Bounds on ground-state correlations in the extended Hubbard model on the chain at n = 1

Spin-½ electrons move on an infinite one-dimensional lattice. The bonds are j–(j+1). Each site has two bonds.

  H = Σ_bonds [−t T_ij + V q_i q_j] + Σ_sites (U/2) q_i²,

with T_ij = Σ_σ (c†_iσ c_jσ + h.c.) and q_i = n_i − 1. Here t = 1, V = 1 and U = 4. There is n = 1 electron per site, and e is the ground-state energy per site. What can be proved about ⟨q_0²⟩ and ⟨T_01⟩ and about other local means, in any ground state averaged over the translations and point symmetries of H?

Bounds and proved ranges are rounded outwards (lower ends down, upper ends up), and a tiny safety margin can shift even round values. Percentages and ratios come from the printed numbers.

Averaging also over spin rotations and the particle–hole symmetry changes none of the means bounded here. The state's expectation values (moments) have the given density, and obey four more kinds of constraint. Minimizing and maximizing a mean over all symmetric moments that do so is a semidefinite program, whose dual certifies the range.

Positivity: ⟨O†O⟩ ≥ 0 for every O on one bond, and for all linear combinations of the following. Operators are taken from windows: those of radius 0 to 9, counted in bonds, around the sites 0 1 2 3 4 5 hold 6, 8, 10, 12, …, 22 and 24 sites. The largest supplies c_i; b_i. That of radius 6 supplies S_i; {n_i, n_i²}; c_i c_i; c†_i c_j; c_i c_j; q_i c_j; S_i c_j; c†_i c_j c_j; S_i S_j. Here a pair i, j is a bond; b_iσ = (2n_i,−σ − 1)c_iσ; S is the spin. Adjoints and all spin components are included. Positivity is also imposed for all O on the sites 0 1 2 3. These involve 800 moments and give e ≥ −0.6997.

Energy: a ground state lies below every trial state. Uncorrelated sites, filled at random so as to minimize just the on-site terms, have energy 0. A Hartree–Fock state in a doubled cell (local spins up to 0.33, hardly any net spin) gives e ≤ −0.5820. Matrix-product states of bond dimension 16, 40 and 100 give e ≤ −0.6722, −0.6744 and −0.6746. So the moments' energy is held below −0.6746.

Stationarity: ⟨[H, O]⟩ = 0 for every number-conserving O. A search among O of low degree gave four independent equations with no new moments, raising the bound to −0.6985.

Stability: the state is a ground state of H − μN for some chemical potential μ, so ⟨O†[H − μN, O]⟩ ≥ 0. This is imposed for linear combinations of one-site operators from the window of radius 6. Particle–hole symmetry allows μ = 0, so they may add or remove particles. For Hermitian O it is the sum rule ⟨[O, [H, O]]⟩ ≥ 0:
  O = q_0 gives 2⟨T_01⟩ ≥ 0.

The table has the proved ranges as constraints are added, and then as some are weakened again.
constraints | ⟨q_0²⟩ | ⟨T_01⟩ | seconds
single bonds and energy | 0.032 to 0.830 | 0.706 to 2.000 | <0.1
positivity and energy | 0.179 to 0.347 | 0.944 to 1.197 | 11
+ stationarity | 0.227 to 0.312 | 1.021 to 1.154 | 10
+ stability | 0.227 to 0.312 | 1.021 to 1.154 | 11
all four, with the mean-field ceiling −0.5820 | 0.180 to 0.390 | 0.857 to 1.196 | 11
no energy ceiling | 0.000 to 0.422 | −0.001 to 1.196 | 9
no energy ceiling and no stability | 0.000 to 1.000 | −1.133 to 1.196 | 8
For ⟨q_0²⟩, stationarity narrows the range by 49%. With no ceiling it is 5.0 times as wide, and there stability cuts 58% of the range. For ⟨T_01⟩, stationarity narrows the range by 47%. With no ceiling it is 9.0 times as wide, and there stability cuts 49% of the range.

With all constraints, and P_ij = c†_i↑ c†_i↓ c_j↓ c_j↑ + h.c., the proved ranges are these, beside uncertified values.
mean | bonds apart | proved range | best trial state | mean field
⟨q_0²⟩ | 0 | 0.227 to 0.312 | 0.254 | 0.284
⟨T_01⟩ | 1 | 1.021 to 1.154 | 1.065 | 1.020
⟨T_03⟩ | 3 | −0.406 to −0.104 | −0.234 | −0.169
⟨S_0·S_1⟩ | 1 | −0.315 to −0.252 | −0.291 | −0.205
⟨S_0·S_2⟩ | 2 | 0.004 to 0.136 | 0.086 | 0.110
⟨S_0·S_3⟩ | 3 | −0.239 to 0.048 | −0.082 | −0.111
⟨S_0·S_4⟩ | 4 | −0.163 to 0.220 | 0.051 | 0.108
⟨q_0 q_1⟩ | 1 | −0.155 to −0.106 | −0.118 | −0.130
⟨q_0 q_2⟩ | 2 | −0.028 to 0.034 | 0.002 | −0.007
⟨q_0 q_3⟩ | 3 | −0.071 to 0.056 | −0.007 | −0.004
⟨q_0 q_4⟩ | 4 | −0.070 to 0.071 | −0.001 | −0.001
⟨P_01⟩ | 1 | 0.099 to 0.127 | 0.110 | 0.130
⟨P_02⟩ | 2 | −0.029 to 0.006 | −0.009 | −0.007
⟨P_03⟩ | 3 | −0.050 to 0.066 | 0.004 | 0.004

The sign of the spin correlation is antiferromagnetic for ⟨S_0·S_1⟩, and ferromagnetic for ⟨S_0·S_2⟩, and left open for ⟨S_0·S_3⟩ and ⟨S_0·S_4⟩. The ranges exclude the mean-field value of ⟨T_01⟩, ⟨S_0·S_1⟩ and ⟨P_01⟩. The energy itself is known to 3.5% of the 0.6746 gained over the uncorrelated sites: −0.6985 ≤ e ≤ −0.6746.